Band bottom of a tetragonal array of quantum dots with space group P4/nmm

A particle in the infinite continuum has H = −∇²/(4π²) + V. The cell is spanned by perpendicular vectors of lengths 1, 1 and 0.8. With centres in fractional coordinates, V = −5 in balls of radius 0.32 centred at (1/4, 1/4, 0.15) and (3/4, 3/4, 0.85); and V = 0 elsewhere. Bound its least energy E₀.

Bounds are rounded outwards (lower ones down, upper ones up), and each term in a sum's upper bound is rounded up. Percentage widths come from the printed numbers.

The balls fill f = 2×(4π/3)×0.32³/0.8 ≈ 0.3431 of the cell. So ⟨V⟩ ≈ −1.716, its variance is σ² ≈ 5.635, and −5 ≤ E₀ ≤ −1.71. Wave vectors are listed in the reciprocal basis, so exp(2πi G·r) is periodic for integers G = (h, j, l), and |G|² = h² + j² + 1.5625l². The ground state is periodic, and every wave but the constant has kinetic energy t = |G|² ≥ 1. Temple's bound fails, since 1 − 5 doesn't exceed ⟨V⟩. Capping all those t at 1 lowers H to 1 + V minus the projector on the constant. So E is a lower bound if 1 + V − E is positive, with harmonic mean at least 1. At E = −4.4 that mean is 1/(0.3431/0.4 + 0.6569/5.4) ≈ 1.021.

The Fourier coefficients are V(G) = V f F S, where F = 3(sin x − x cos x)/x³ at x = 2π|G| × radius, and S is the mean of exp(−2πi G·r) over the centres. Let w sum |V(G)|² over a set of equivalent G, so that by Parseval the w total σ². Among the first shells, it vanishes for (1, 0, 0) and (2, 1, 0). Off the constant, H ≥ t − 5, so by the Schur complement any E below −4 with Σ w/(t − 5 − E) ≤ ⟨V⟩ − E is a lower bound. Try E = −4.46, with F and w calculated from unrounded values:

G | count | t | x | F | S | w | w/(t − 0.54) ≤
(0, 0, 1) | 2 | 1.5625 | 2.51 | 0.495 | 0.588 | 0.4990 | 0.489
(1, 1, 0) | 4 | 2 | 2.84 | 0.393 | −1 | 1.819 | 1.246
(1, 0, 1) | 8 | 2.5625 | 3.22 | 0.282 | −0.809 | 1.224 | 0.606
(1, 1, 1) | 8 | 3.5625 | 3.79 | 0.132 | −0.588 | 0.142 | 0.047
(2, 0, 0) | 4 | 4 | 4.02 | 0.083 | −1 | 0.0806 | 0.024
(2, 0, 1) | 8 | 5.5625 | 4.74 | −0.032 | −0.588 | 0.00837 | 0.002

The remaining 1.862, or 33% of σ², has t ≥ 6.25 and adds at most 0.327. The total, 2.741, is under ⟨V⟩ − E ≥ 2.744, so E₀ ≥ −4.46, which is worse than −4.4.

In real space, cut out a ball of radius 0.373 around each dot, with a free (Neumann) wall, which can only lower the energy. These don't overlap, and H ≥ 0 between them. At E = −3.81 the radial solution sin(qr)/r has q ≈ 6.854, no node, and u′/u ≈ −8.04 at r = 0.32. The outer solution, with decay rate 12.26 and no slope at the wall, has the lower value −8.07 there. Joined, they make a positive u with Hu ≥ Eu, so E₀ ≥ −3.81, which is better than −4.4.

Now keep all waves below t = Λ, and write [g] for a function's matrix in them. Schur's bound subtracts ([V²] − [V]²)/(Λ − 5 − E) from [V]. Capping the kinetic energy at Λ replaces [V] by [1/(Λ + V − E)]⁻¹ − Λ + E, since a positive g is at least [1/g]⁻¹. Either way, E is a lower bound if t plus that matrix has no eigenvalue below E.

waves | Λ | Ritz (upper) | Schur | capped | width/(⟨V⟩ − E₀) | time
1 | 1 | −1.71 | −5.50 | −4.40 | 152% | 5 ms
19 | 3.56 | −3.25 | −4.19 | −3.68 | 24% | 6 ms
47 | 6.25 | −3.44 | −3.66 | −3.58 | 7.9% | 9 ms
153 | 13 | −3.477 | −3.532 | −3.521 | 2.5% | 40 ms
395 | 24.25 | −3.484 | −3.505 | −3.503 | 1.1% | 0.3 s
1011 | 45 | −3.4879 | −3.4957 | −3.4952 | 0.41% | 2.8 s

So −3.4952 ≤ E₀ ≤ −3.4879. The table's percentages take ⟨V⟩ − E₀ as 1.7719. From 153 waves on, the width falls about as Λ^−1.4. The Ritz state has kinetic energy 1.0, and 90% of its weight in the balls, which fill 34%.

Second-order perturbation theory has Σw/t ≈ 0.319 + 0.910 + 0.478 + 0.040 + 0.020 + 0.002, plus at most 0.298. Its energy, in [−3.79, −3.48], isn't placed on either side of E₀ by these bounds.

At other strengths:

V scaled by | ⟨V⟩ | capped, one wave | E₀ from 395 waves
−1 | 1.72 | 0.30 | [0.741, 0.757]
0.25 | −0.43 | −0.80 | [−0.562, −0.559]
1 | −1.72 | −4.40 | [−3.503, −3.484]
4 | −6.86 | −19.36 | [−18.081, −18.006]